Ground-state bootstrap of three planar rotors with cosine coupling

The angles φⱼ have period 2π, and nⱼ = −i ∂/∂φⱼ has no cut-off. H = n₁² + n₂² + n₃² + V, with
  V = 2 cos 2φ₁ + 4 cos(φ₁ + φ₂) + cos(φ₁ + φ₃) + 2 cos 2φ₂ + 2 cos 2φ₃.
Bound the ground energy E₀ on both sides.

Bounds are rounded outwards (lower ones down, upper ones up). Gaps and growth factors come from the printed numbers.

The ground state is invariant under (φ₁, φ₂, φ₃) → (−φ₁, −φ₂, −φ₃) and (φ₁, φ₂, φ₃) → (φ₁ + π, φ₂ + π, φ₃ + π). For an angle θ, write i[H, θ] = 2κm with [θ, m] = i, and V′ = i[m, V]. The stationarity of m sin tθ is the recursion 2κt⟨m cos tθ m⟩ = ⟨V′ sin tθ⟩ − ½κt³⟨cos tθ⟩. For instance, at t = 1:
  θ = 2φ₁: κ = 4, m = 0.5n₁, V′ = −2 sin 2φ₁ − 2 sin(φ₁ + φ₂) − 0.5 sin(φ₁ + φ₃)
    ⟨m cos θ m⟩ = (−4 − 8⟨cos 2φ₁⟩ − ⟨cos(φ₁ − φ₃)⟩ − 4⟨cos(φ₁ − φ₂)⟩ + 4⟨cos 4φ₁⟩ + 4⟨cos(3φ₁ + φ₂)⟩ + ⟨cos(3φ₁ + φ₃)⟩)/32
  θ = φ₁ + φ₂: κ = 2, m = 0.5n₁ + 0.5n₂, V′ = −2 sin 2φ₁ − 4 sin(φ₁ + φ₂) − 0.5 sin(φ₁ + φ₃) − 2 sin 2φ₂
    ⟨m cos θ m⟩ = (−8 − 4⟨cos(φ₁ + φ₂)⟩ − 8⟨cos(φ₁ − φ₂)⟩ − ⟨cos(φ₂ − φ₃)⟩ + 4⟨cos(3φ₁ + φ₂)⟩ + 8⟨cos(2φ₁ + 2φ₂)⟩ + ⟨cos(2φ₁ + φ₂ + φ₃)⟩ + 4⟨cos(φ₁ + 3φ₂)⟩)/16
  θ = φ₁ + φ₃: κ = 2, m = 0.5n₁ + 0.5n₃, V′ = −2 sin 2φ₁ − 2 sin(φ₁ + φ₂) − sin(φ₁ + φ₃) − 2 sin 2φ₃
    ⟨m cos θ m⟩ = −0.125 − 0.25⟨cos(φ₁ + φ₃)⟩ − 0.5⟨cos(φ₁ − φ₃)⟩ − 0.25⟨cos(φ₂ − φ₃)⟩ + 0.25⟨cos(3φ₁ + φ₃)⟩ + 0.25⟨cos(2φ₁ + φ₂ + φ₃)⟩ + 0.125⟨cos(2φ₁ + 2φ₃)⟩ + 0.25⟨cos(φ₁ + 3φ₃)⟩

For a real periodic F, H is the local energy ε = (H exp F)/exp F plus a positive form in the operators ∂ⱼ − ∂ⱼF. Take
  F = −0.4 cos 2φ₁ − 0.5 cos(φ₁ + φ₂) − 0.1 cos(φ₁ + φ₃) − 0.4 cos 2φ₂ − 0.4 cos 2φ₃
  ∂₁F = 0.8 sin 2φ₁ + 0.5 sin(φ₁ + φ₂) + 0.1 sin(φ₁ + φ₃)
  ∂₂F = 0.5 sin(φ₁ + φ₂) + 0.8 sin 2φ₂
  ∂₃F = 0.1 sin(φ₁ + φ₃) + 0.8 sin 2φ₃
  ε = −1.22 + 0.4 cos 2φ₁ + 3 cos(φ₁ + φ₂) + 0.8 cos(φ₁ + φ₃) − 0.16 cos(φ₁ − φ₃) − 0.8 cos(φ₁ − φ₂) + 0.4 cos 2φ₂ − 0.05 cos(φ₂ − φ₃) + 0.4 cos 2φ₃ + 0.32 cos 4φ₁ + 0.4 cos(3φ₁ + φ₂) + 0.08 cos(3φ₁ + φ₃) + 0.25 cos(2φ₁ + 2φ₂) + 0.05 cos(2φ₁ + φ₂ + φ₃) + 0.01 cos(2φ₁ + 2φ₃) + 0.4 cos(φ₁ + 3φ₂) + 0.08 cos(φ₁ + 3φ₃) + 0.32 cos 4φ₂ + 0.32 cos 4φ₃
A sum of squares proves ε ≥ −6, so E₀ ≥ −6.

At level L, an operator O combines products of up to L of V's exponentials, and of up to L − 1 with one nⱼ. Every state has ⟨O†O⟩ ≥ 0, and the ground state is stationary and has ⟨O†[H, O]⟩ ≥ 0 too. The least and greatest ⟨H⟩ that they allow bound E₀, by exactly checked semidefinite duals. The gap is from the lower bound to the best trial energy, relative to the energy gained from V, −E₀ ≈ 4.70.

L | operators | lower, from ⟨O†O⟩ alone | lower | upper | gap | seconds
1 | 14 | −5.39 | −5.25 | none | 0.12 | 0.1
2 | 86 | −4.733 | −4.714 | −0.72 | 0.0040 | 37

Trial states give E₀ ≤ −4.60 (a product state) and E₀ ≤ −4.695 (all |nⱼ| ≤ 9). With constraints left out at level 2:

restriction | lower | distance from the best trial energy grows by
no new operator uses 2φ₁ | −4.731 | ×1.9
no new operator uses φ₁ + φ₂ | −4.750 | ×2.9
no new operator uses 2φ₂ | −4.734 | ×2.1

The constraints bound other means too. The last two columns are uncertified.

mean of | certified at level 2, with ⟨H⟩ ≤ the trial energy | an optimum of ⟨O†O⟩ ≥ 0 at level 1 | product state
cos(φ₁ + φ₂) | [−0.813, −0.800] | −0.81 | −0.78
cos(φ₁ + φ₃) | [−0.761, −0.689] | −0.68 | −0.74
cos 2φ₁ | [−0.607, −0.587] | −0.59 | −0.62
cos 2φ₂ | [−0.593, −0.572] | −0.60 | −0.61

Second-order perturbation theory gives −5.75, which is provably too low. The harmonic approximation min V + ½Σω, with min V ≈ −11 and ω ≈ 4, 4.33, 5.76, gives −3.955, which is provably too high.